Boundary terms in a cluster bound for the attractive Hubbard model on a two-dimensional net with four-rings, hexagons and three sites per cell at n = 2/3

Spin-½ electrons move on an infinite two-dimensional lattice with sites A, B and C in each cell. Each cell's bonds, with the far end's cell offset in brackets, are of three types:
  α: A–C, C–A(1,0)
  β: B–C, B–C(1,0)
  γ: B–C(0,1)
Coordination numbers are 2 for A, 3 for B, and 5 for C.

  H = −Σ_bonds t T_ij + Σ_sites U d_i,

with T_ij = Σ_σ (c†_iσ c_jσ + h.c.), n_i = n_i↑ + n_i↓ and d_i = n_i↑ n_i↓. Here t = 1 and U = −4. There are n = 2/3 electrons per site, or 2 per cell, and e is the ground-state energy per site.

Take the cluster A00 B00 C00 C01 A10 C10, with sites numbered 1 to 6 in that order. Sites are named by position, so B10 is site B of cell (1,0). Which equalities between the means of equivalent operators raise its lower bound on e most, starting from equal weights?

Bounds are rounded outwards (lower ones down, upper ones up). Gaps and percentages come from the printed numbers.

Averaging a ground state over the lattice's symmetries keeps its energy and gives equivalent terms equal means. So if a cluster operator h has the same total coefficient, for each type of term, as one cell of H − μ Σ n_i, then 3e − 2μ = ⟨h⟩, which is at least the lowest level λ of h over all sectors of particle number and Sᶻ. Each bound has its own best μ, and a cluster's means refer to a mixture of the lowest states of h with the right density. The cluster has the bonds α 13 35 56, β 23 26, γ 24. Equal weights give
  h = −(2/3)(T_13 + T_35 + T_56) − (T_23 + T_24 + T_26) − 2(d_1 + d_5) − 4 d_2 − (4/3)(d_3 + d_4 + d_6) − μ[0.5(n_1 + n_5) + n_2 + (1/3)(n_3 + n_4 + n_6)],
and e ≥ −2.3652 at μ ≈ −2.57. The largest sector has 400 states. Some of the means that should agree are (uncertified)
  d_3 0.380, d_4 0.395, d_6 0.218;
  T_13 1.041, T_35 0.923, T_56 0.610;
  T_23 0.723, T_26 0.915;
  n_3 1.074, n_4 1.003, n_6 0.660.

Upper bounds come from trial states. Uncorrelated sites, filled at random so as to minimize just the on-site terms, have energy −4/3. A Hartree–Fock state with no appreciable local spins and about equal densities on equivalent sites gives e ≤ −2.0255. Separate strips holding 9/10 of the bonds, in matrix-product states of bond dimension 120, give e ≤ −2.0142. A gap is the distance from a lower bound to −2.0255, relative to the energy −4/3 + 2.0255 ≈ 0.6922 gained over the uncorrelated sites.

If operators F and G are equivalent in the lattice, a multiple of F − G may be added to h, and the best one forces ⟨F⟩ = ⟨G⟩. We write P_ij = c†_i↑ c†_i↓ c_j↓ c_j↑ + h.c., X_ij = Σ_σ (c†_iσ c_jσ + h.c.) n_i,−σ, Y_ij = Σ_σ (c†_iσ c_jσ + h.c.)(n_i,−σ − n_j,−σ)² and R_kij = c†_k↑ c†_k↓ (c_i↓ c_j↑ + c_j↓ c_i↑) + h.c. For the five types of operator whose means disagree most, among simple ones on up to three orbitals, imposing just the most violated relation gives
  n_3 T_24 − n_6 T_24, with mean 0.752: e ≥ −2.3552;
  n_3 T_46 − n_6 T_34, with mean 0.696: e ≥ −2.3586;
  T_46 − T_34, with mean 0.667: e ≥ −2.3575;
  n_3 n_4 − n_4 n_6, with mean 0.525: e ≥ −2.3578;
  n_3 T_26 − n_6 T_23, with mean 0.525: e ≥ −2.3577.
Each step below makes such trials and keeps the best, reoptimizing all coefficients. An arrow is a translation, and ~ another symmetry.
step | F | G | their sites | ⟨F⟩, ⟨G⟩ before | both after | lower bound | its rise as a share of the starting gap
1 | n_3 T_24 | n_6 T_24 | C00 B00 C01 ~ C10 B00 C01 | 1.242, 0.490 | 0.880 | −2.3552 | 2.9%
2 | X_31 | X_35 | C00 A00 ~ C00 A10 | 0.528, 0.393 | 0.421 | −2.3537 | 0.4%
3 | d_4 | d_3 | C01 → C00 | 0.482, 0.282 | 0.356 | −2.3499 | 1.1%
4 | n_6 | n_4 | C10 → C01 | 1.020, 0.900 | 0.927 | −2.3467 | 0.9%
5 | n_5 | n_1 | A10 → A00 | 0.494, 0.256 | 0.388 | −2.3437 | 0.9%
6 | P_13 | P_35 | A00 C00 ~ C00 A10 | 0.355, 0.251 | 0.305 | −2.3404 | 1.0%
7 | R_426 | R_423 | C01 B00 C10 ~ C01 B00 C00 | 0.109, −0.003 | 0.042 | −2.3381 | 0.7%
8 | n_3 | n_4 | C00 → C01 | 0.972, 0.888 | 0.885 | −2.3336 | 1.3%
9 | T_26 | T_23 | B00 C10 ~ B00 C00 | 0.864, 0.786 | 0.824 | −2.3328 | 0.2%
10 | P_46 | P_34 | C01 C10 ~ C00 C01 | 0.337, 0.272 | 0.309 | −2.3302 | 0.8%
11 | d_1 T_35 | d_5 T_13 | A00 C00 A10 ~ A10 A00 C00 | 0.080, 0.024 | 0.038 | −2.3271 | 0.9%
12 | Y_56 | Y_35 | A10 C10 ~ C00 A10 | 0.653, 0.579 | 0.598 | −2.3265 | 0.2%
13 | n_4 n_6 | n_3 n_4 | C01 C10 ~ C00 C01 | 0.739, 0.671 | 0.685 | −2.3260 | 0.1%
14 | d_1 | d_5 | A00 → A10 | 0.143, 0.105 | 0.109 | −2.3096 | 4.8%
15 | T_13 | T_56 | A00 C00 → A10 C10 | 0.770, 0.703 | 0.729 | −2.3071 | 0.7%

At step 14 the largest mismatch, 0.061 between Y_46 and Y_34, would have gained 0.0002, against 0.0164 for the one kept. Steps 1, 2, 6, 7, 10, 11, 12 and 13 bring in operators that h did not contain. Rounded to three decimals, the final certificate, at μ = −2.569, adds to h
  0.033(n_3 T_24 − n_6 T_24) + 0.294(X_31 − X_35) + 0.905(d_4 − d_3) − 0.086(n_6 − n_4) + 1.206(n_5 − n_1) + 0.045(P_13 − P_35) + 0.011(R_426 − R_423) + 0.461(n_3 − n_4) + 0.085(T_26 − T_23) + 0.209(P_46 − P_34) + 0.18(d_1 T_35 − d_5 T_13) + 0.109(Y_56 − Y_35) + 0.049(n_4 n_6 − n_3 n_4) + 2.044(d_1 − d_5) + 0.224(T_13 − T_56).
With 0, 1, 2, … electrons the lowest levels are about 0.00, −0.50, −1.756, −1.775, −1.783, −1.783, −1.783, −1.60, −1.29, −0.16, 0.19, 2.31, 3.41. The proved minimum gives e ≥ [−1.7834 − 2.569 × 2]/3 ≥ −2.3072. A separate certificate, not shown, has less rounded coefficients, and its own minimum over all particle numbers gives −2.3071.

Optimizing the weights of H's terms imposes 9 relations and gives −2.3128. Whole families, with S_i the spin at i and S_ij = ½ c†_i σ c_j + h.c. (σ being the Pauli matrices), add to that:
family | more relations | lower bound | share of that gap closed
+ R_kij | 13 | −2.3040 | 3.1%
+ X_ij | 10 | −2.3066 | 2.2%
+ S_k·S_ij | 13 | −2.3071 | 2.0%
+ S_i·S_j | 4 | −2.3080 | 1.7%
+ n_k T_ij | 13 | −2.3083 | 1.6%
+ P_ij | 4 | −2.3093 | 1.2%
+ d_k T_ij | 13 | −2.3096 | 1.1%
+ n_i n_j | 4 | −2.3096 | 1.1%
+ n_i d_j | 10 | −2.3098 | 1.0%
+ n_k S_i·S_j | 13 | −2.3105 | 0.8%
+ Y_ij | 4 | −2.3110 | 0.6%
+ d_k S_i·S_j | 13 | −2.3112 | 0.6%
+ T_ij | 1 | −2.3121 | 0.2%
+ d_i d_j | 4 | −2.3121 | 0.2%
+ n_k n_i n_j | 3 | −2.3125 | 0.1%
+ the families on up to two orbitals together | 41 | −2.2982 | 5.1%
+ the families on up to three orbitals together | 122 | −2.2961 | 5.8%
The first eight families' largest mismatches at the optimized weights are R_513 0.212 against R_135 0.109; X_31 0.422 against X_35 0.369; S_3·S_46 −0.028 against S_6·S_34 −0.054; S_3·S_4 −0.012 against S_4·S_6 −0.030; n_3 T_46 0.490 against n_6 T_34 0.334; P_46 0.322 against P_34 0.254; d_3 T_46 0.218 against d_6 T_34 0.175; n_1 n_3 0.238 against n_3 n_5 0.141.
The last row took 8 s from a warm start, and the 15 chosen relations reach 84% of its gain over their starting point.

The gap 0.2706 of the best bound splits among the terms of H by the difference of their uncertified means:
term | coefficient per site | mean in the bound | in the best trial state | part of the gap
d_i on A | −4/3 | 0.100 | 0.007 | 0.124
d_i on B | −4/3 | 0.198 | 0.017 | 0.241
d_i on C | −4/3 | 0.350 | 0.618 | −0.357
T_ij on α bonds | −2/3 | 0.721 | 0.695 | 0.017
T_ij on β bonds | −2/3 | 0.830 | 0.677 | 0.102
T_ij on γ bonds | −1/3 | 1.197 | 0.764 | 0.144

Result: −2.2961 ≤ e ≤ −2.0255, a gap of 39%. The lower bound comes from adding the families on up to three orbitals together, by a separate certificate that is not shown.